A rational local energy for a well with exponential walls

(a) A particle on the line has H = −d²/dx² + V with V = 2e^(−2x) − 9e^(−x) − 4e^x + (1/2)e^(2x) (ħ²/2m = 1). E₀ is its lowest energy. Bound E₀ by Barta's inequality, with a polynomial factor in the positive function, and by a trial state.
(b) As in (a), with V = 2e^(−2x) − 9e^(−x) − 4e^x + e^(2x).
(c) As in (a), with V = 2e^(−2x) − 9e^(−x) − 4e^x + 9e^(2x).

Bounds are rounded outwards (lower ones down, upper ones up). Gaps and percentages come from the rounded numbers as printed.

(a) Put y = e^(−x) > 0, so that y′ = −y and V = 2y² − 9y − 4/y + 1/(2y²).

If ψ > 0 and U = Hψ/ψ, the energy of any gψ is ∫ψ²(g′² + Ug²), so E₀ ≥ inf U.

Take ψ = φ = y e^(−2y/3). Then
  ψ′/φ = 2y/3 − 1
  ψ″/φ = 4y²/9 − 2y + 1
  U = 14y²/9 − 7y − 1 − 4/y + 1/(2y²)
  y²(U + 54/5) = 14y⁴/9 − 7y³ + 49y²/5 − 4y + 1/2 = (14/9)(y² − 9y/4 + 11/20)² + (77/360)(y − 27/77)² + 109/34650 ≥ 0
so E₀ ≥ −54/5 = −10.8.

Take ψ = (1 − y/6 + 4y²/3)φ with φ = y^(1/3) e^(−4y/3). It is positive, as 4y²/3 − y/6 + 1 = (4/3)(y − 1/16)² + 191/192. Then
  ψ′/φ = 16y³/9 − 10y²/3 + 14y/9 − 1/3
  ψ″/φ = 64y⁴/27 − 280y³/27 + 266y²/27 − 68y/27 + 1/9
  U = (8y⁴/27 − 53y³/27 − 343y²/54 − 319y/27 + 11/9 − 49/(12y) + 1/(2y²))/(1 − y/6 + 4y²/3)
  y²(8y² − y + 6)(U + 165/16) = 16y⁶/9 − 106y⁵/9 + 799y⁴/18 − 11693y³/144 + 1661y²/24 − 49y/2 + 3 = (y − 5/4)²[(y − 3/10)²[(16/9)(y − 141/80)² + 76403/13200] + (210681/27500)(y − 35/102)²] + 4343y⁴/11250 + 1697y³/18000 ≥ 0
so E₀ ≥ −165/16 > −10.32.

Upper bound. The mean energy of any trial state is at least E₀. Take ψ = φ = y² e^(−4y/3), so that ψ′/φ = 4y/3 − 2. Averaging over the normalized φ², ⟨yⁿ⁺¹⟩/⟨yⁿ⟩ = 3(n + 4)/8, so ⟨1/y²⟩ = 32/27, ⟨1/y⟩ = 8/9, ⟨y⟩ = 3/2 and ⟨y²⟩ = 45/16. Then
  kinetic = ⟨16y²/9 − 16y/3 + 4⟩ = 5 − 8 + 4 = 1
  potential = ⟨2y² − 9y − 4/y + 1/(2y²)⟩ = 45/8 − 27/2 − 32/9 + 16/27 = −2341/216
and E₀ ≤ 1 − 2341/216 = −2125/216 < −9.83.

So −10.32 ≤ E₀ ≤ −9.83, a gap of 25% of the zero-point energy (1.93). Numerically (uncertified) E₀ ≈ −9.946. On the same scale the lower bounds −10.80 and −10.32 miss it by 44% and 19%, and the upper by 6.0%.

(b) Put y = e^(−x) > 0, so that y′ = −y and V = 2y² − 9y − 4/y + 1/y².

Take ψ = φ = y² e^(−6y/5). Then
  ψ′/φ = 6y/5 − 2
  ψ″/φ = 36y²/25 − 6y + 4
  U = 14y²/25 − 3y − 4 − 4/y + 1/y²
  y²(U + 238/25) = 14y⁴/25 − 3y³ + 138y²/25 − 4y + 1 = (14/25)(y² − 75y/28 + 4/3)² + 37y²/4200 + 1/225 ≥ 0
so E₀ ≥ −238/25 = −9.52.

Take ψ = (1 + 11y/15)φ with φ = y^(26/15) e^(−7y/5). Then
  ψ′/φ = 77y²/75 − 136y/225 − 26/15
  ψ″/φ = 539y³/375 − 5264y²/1125 − 2614y/3375 + 676/225
  U = (11y³/375 + 89y²/1125 − 27761y/3375 − 1336/225 − 49/(15y) + 1/y²)/(1 + 11y/15)
  y²(11y + 15)(U + 189/20) = 11y⁵/25 + 89y⁴/75 − 17489y³/900 + 3161y²/60 − 49y + 15 = (y − 5/2)²[(y − 2/3)²(11y/25 + 1/138) + (67081/17250)(y − 610/777)²] + 29y⁴/375 + 64y³/225 ≥ 0
so E₀ ≥ −189/20 = −9.45.

Upper bound. Take ψ = φ = y^(5/2) e^(−3y/2), so that ψ′/φ = 3y/2 − 5/2. Averaging over the normalized φ², ⟨yⁿ⁺¹⟩/⟨yⁿ⟩ = (n + 5)/3, so ⟨1/y²⟩ = 3/4, ⟨1/y⟩ = 3/4, ⟨y⟩ = 5/3 and ⟨y²⟩ = 10/3. Then
  kinetic = ⟨9y²/4 − 15y/2 + 25/4⟩ = 15/2 − 25/2 + 25/4 = 5/4
  potential = ⟨2y² − 9y − 4/y + 1/y²⟩ = 20/3 − 15 − 3 + 3/4 = −127/12
and E₀ ≤ 5/4 − 127/12 = −28/3 < −9.333.

So −9.450 ≤ E₀ ≤ −9.333, a gap of 4.9% of the zero-point energy (2.40). Numerically (uncertified) E₀ ≈ −9.3611. On the same scale the lower bounds −9.520 and −9.450 miss it by 6.6% and 3.7%, and the upper by 1.2%.

(c) Put y = e^(−x) > 0, so that y′ = −y and V = 2y² − 9y − 4/y + 9/y².

Take ψ = φ = y³ e^(−7y/5). Then
  ψ′/φ = 7y/5 − 3
  ψ″/φ = 49y²/25 − 49y/5 + 9
  U = y²/25 + 4y/5 − 9 − 4/y + 9/y²
  y²(U + 176/25) = y⁴/25 + 4y³/5 − 49y²/25 − 4y + 9 = y(y − 2)²(y/25 + 24/25) + (43/25)(y − 98/43)² + 71/1075 ≥ 0
so E₀ ≥ −176/25 = −7.04.

Take ψ = (1 − y/4 + y²/40)φ with φ = y^(18/5) e^(−7y/5). It is positive, as y²/40 − y/4 + 1 = (1/40)(y − 5)² + 3/8. Then
  ψ′/φ = 7y³/200 − 49y²/100 + 51y/20 − 18/5
  ψ″/φ = 49y⁴/1000 − 917y³/1000 + 3157y²/500 − 1677y/100 + 324/25
  U = (y⁴/1000 + 24y³/125 − 258y²/125 + 767y/100 − 2347/200 − 25/(4y) + 9/y²)/(1 − y/4 + y²/40)
  y²(y² − 10y + 40)(U + 20/3) = y⁶/25 + 192y⁵/25 − 5692y⁴/75 + 3602y³/15 − 3041y²/15 − 250y + 360 = (y − 15/8)²[(y − 7/2)²(y²/25 + 811y/100 + 36521/4800) + 2(y − 17/8)² + y/3200 + 6677/102400] + 24309y/16384 + 91155/262144 ≥ 0
so E₀ ≥ −20/3 > −6.667.

Upper bound. Take ψ = φ = y^(9/2) e^(−2y), so that ψ′/φ = 2y − 9/2. Averaging over the normalized φ², ⟨yⁿ⁺¹⟩/⟨yⁿ⟩ = (n + 9)/4, so ⟨1/y²⟩ = 2/7, ⟨1/y⟩ = 1/2, ⟨y⟩ = 9/4 and ⟨y²⟩ = 45/8. Then
  kinetic = ⟨4y² − 18y + 81/4⟩ = 45/2 − 81/2 + 81/4 = 9/4
  potential = ⟨2y² − 9y − 4/y + 9/y²⟩ = 45/4 − 81/4 − 2 + 18/7 = −59/7
and E₀ ≤ 9/4 − 59/7 = −173/28 < −6.178.

So −6.667 ≤ E₀ ≤ −6.178, a gap of 12% of the zero-point energy (3.94). Numerically (uncertified) E₀ ≈ −6.2473. On the same scale the lower bounds −7.040 and −6.667 miss it by 20% and 11%, and the upper by 1.8%.